Closed-form bounds for a C₁₇H₁₃ radical with three hexagons in the Hubbard model

The molecule is C₁₇H₁₃, with the SMILES [CH2]c1cccc2c1c(C=C)cc1ccccc12. Its 17 carbons, numbered in that order, have one π orbital each, and the 19 bonds are 1–2–…–10, 11–12–…–17, 2–7, 6–17, 8–11 and 12–17. The Hamiltonian is H = −t Σ hᵢⱼ + U Σ nᵢ↑nᵢ↓, where hᵢⱼ = Σσ (c†ᵢσ cⱼσ + h.c.) hops along a bond. Here t = 1 and U = 2.4, so energies are in units of t.

We bracket E₀, the lowest energy of this finite lattice model with 17 π electrons, from the bond graph and its spectrum. Working figures are rounded, while bounds come from interval arithmetic.

Bounds are rounded outwards (lower ones down, upper ones up), and working figures to the nearest. Gaps and percentages come from the printed bounds, and a percentage after “at least” is rounded down.

The graph is bipartite, with the nine atoms 1, 3, 5, 7, 9, 11, 13, 15 and 17 on one sublattice and eight on the other, so by Lieb's theorem the ground state has spin 1/2. Its adjacency matrix A has one zero eigenvalue, and the others are ±x, where y = x² solves y⁸ − 19y⁷ + 144y⁶ − 567y⁵ + 1263y⁴ − 1619y³ + 1153y² − 409y + 54 = 0. So x = 2.4962, 2.0228, 1.7461, 1.4142, 1.1979, 1.1245, 0.7878 and 0.5553. Dropping the repulsion gives E₀ ≥ −2Σx ≥ −22.690.

At half filling the repulsion equals 1.2Σ(nᵢ − 1)². Shared equally among each atom's bonds, it leaves 19 dimers, whose lowest states are singlets at w/2 − √(w²/4 + 4), with w the mean of 2.4/degree over the two ends.

degrees | bonds | w | energy ≥
1 and 2 | 1 | 9/5 | −1.2932
1 and 3 | 1 | 8/5 | −1.3541
2 and 2 | 5 | 6/5 | −1.4881
2 and 3 | 7 | 1 | −1.5616
3 and 3 | 5 | 4/5 | −1.6397

These add up to −29.2175, worse than dropping the repulsion. Give each atom all of its repulsion and half of each hop. Its d neighbours act as one orbital with hopping √d/2, so that star's lowest energy is 0.6 − √(0.36 + d). With two of degree 1, nine of degree 2 and six of degree 3, E₀ ≥ −2×0.5662 − 9×0.9363 − 6×1.2331 = −16.9577.

Langer and Mattis's bound splits H − 10.2 by spin, into two copies of Tσ + 0.6Σsᵢ(nᵢσ − ½), where Tσ is one spin's hopping and sᵢ = 2nᵢ,−σ − 1 = ±1 is conserved. With s the diagonal matrix of those signs, each is at least −½tr√(A² + 0.36 − 0.6(As + sA)). Changing sign on one sublattice reverses only the last term, so by concavity it can be dropped:
E₀ ≥ 10.2 − tr√(A² + 0.36) ≈ 10.2 − 2(2.5673 + 2.1099 + 1.8463 + 1.5362 + 1.3398 + 1.2746 + 0.9903 + 0.8175) − 0.6 = −15.3638, and the certified bound is E₀ ≥ −15.364.

For upper bounds, let the two spins fill the negative levels of −A with opposite staggered potentials ±Δ. At Δ = 0.5, with ω = √(x² + Δ²), each eigenvalue ±x contributes −x²/ω to the hopping energy and Δ/ω to the total staggered moment.

x | eigenvalues | ω | x²/ω | Δ/ω
2.4962 | 2 | 2.5458 | 2.4476 | 0.1964
2.0228 | 2 | 2.0837 | 1.9637 | 0.2400
1.7461 | 2 | 1.8163 | 1.6786 | 0.2753
1.4142 | 2 | 1.5000 | 1.3333 | 0.3333
1.1979 | 2 | 1.2981 | 1.1054 | 0.3852
1.1245 | 2 | 1.2307 | 1.0275 | 0.4063
0.7878 | 2 | 0.9331 | 0.6651 | 0.5358
0.5553 | 2 | 0.7472 | 0.4127 | 0.6692
0.0000 | 1 | 0.5000 | 0.0000 | 1.0000

The hopping energy is −21.2678, and the moment per atom is m = 0.41665. Each atom's double occupancy is (1 − mᵢ²)/4, and uneven moments only lower the total, so this spin-density wave's repulsion is at most 10.2(1 − m²) ≈ 8.4293, and E₀ ≤ −12.838. A self-consistent unrestricted determinant reaches −12.943, with |n↑ − n↓| = 0.76 (1), 0.61 (10), 0.46 (9, 11), 0.44 (3), 0.42 (5), 0.36 (4, 13), 0.34 (16), 0.33 (8), 0.32 (2, 7, 15), 0.31 (14), 0.28 (6), 0.27 (17) and 0.25 (12) on the atoms in brackets.

A product of singlets puts the six-electron ground state on the hexagons {2, 3, 4, 5, 6, 7} and {12, 13, 14, 15, 16, 17} (at most −4.9928 each) and the two-electron one on 8–11 and 9–10 (1.2 − √5.44 = −1.1324 each), and leaves one electron on atom 1. The other five bonds average to zero, so E₀ ≤ −12.250.

With the unrestricted determinant, −15.364 ≤ E₀ ≤ −12.943, a gap of 19% of that state's binding energy from separate atoms. A matrix-product state of bond dimension 200 reaches −14.347, so at least 57% of that gap is on the upper side. The ground state is also a trial state at any other U′, with energy E₀ + (U′ − 2.4)D, where D = Σ⟨nᵢ↑nᵢ↓⟩. Langer and Mattis's bound is −20.799 at U′ = 0.5 and −10.925 at U′ = 5, so (−10.925 + 14.347)/2.6 ≤ D ≤ (−14.347 + 20.799)/1.9. The mean double occupancy D/17 therefore lies between 0.077 and 0.200.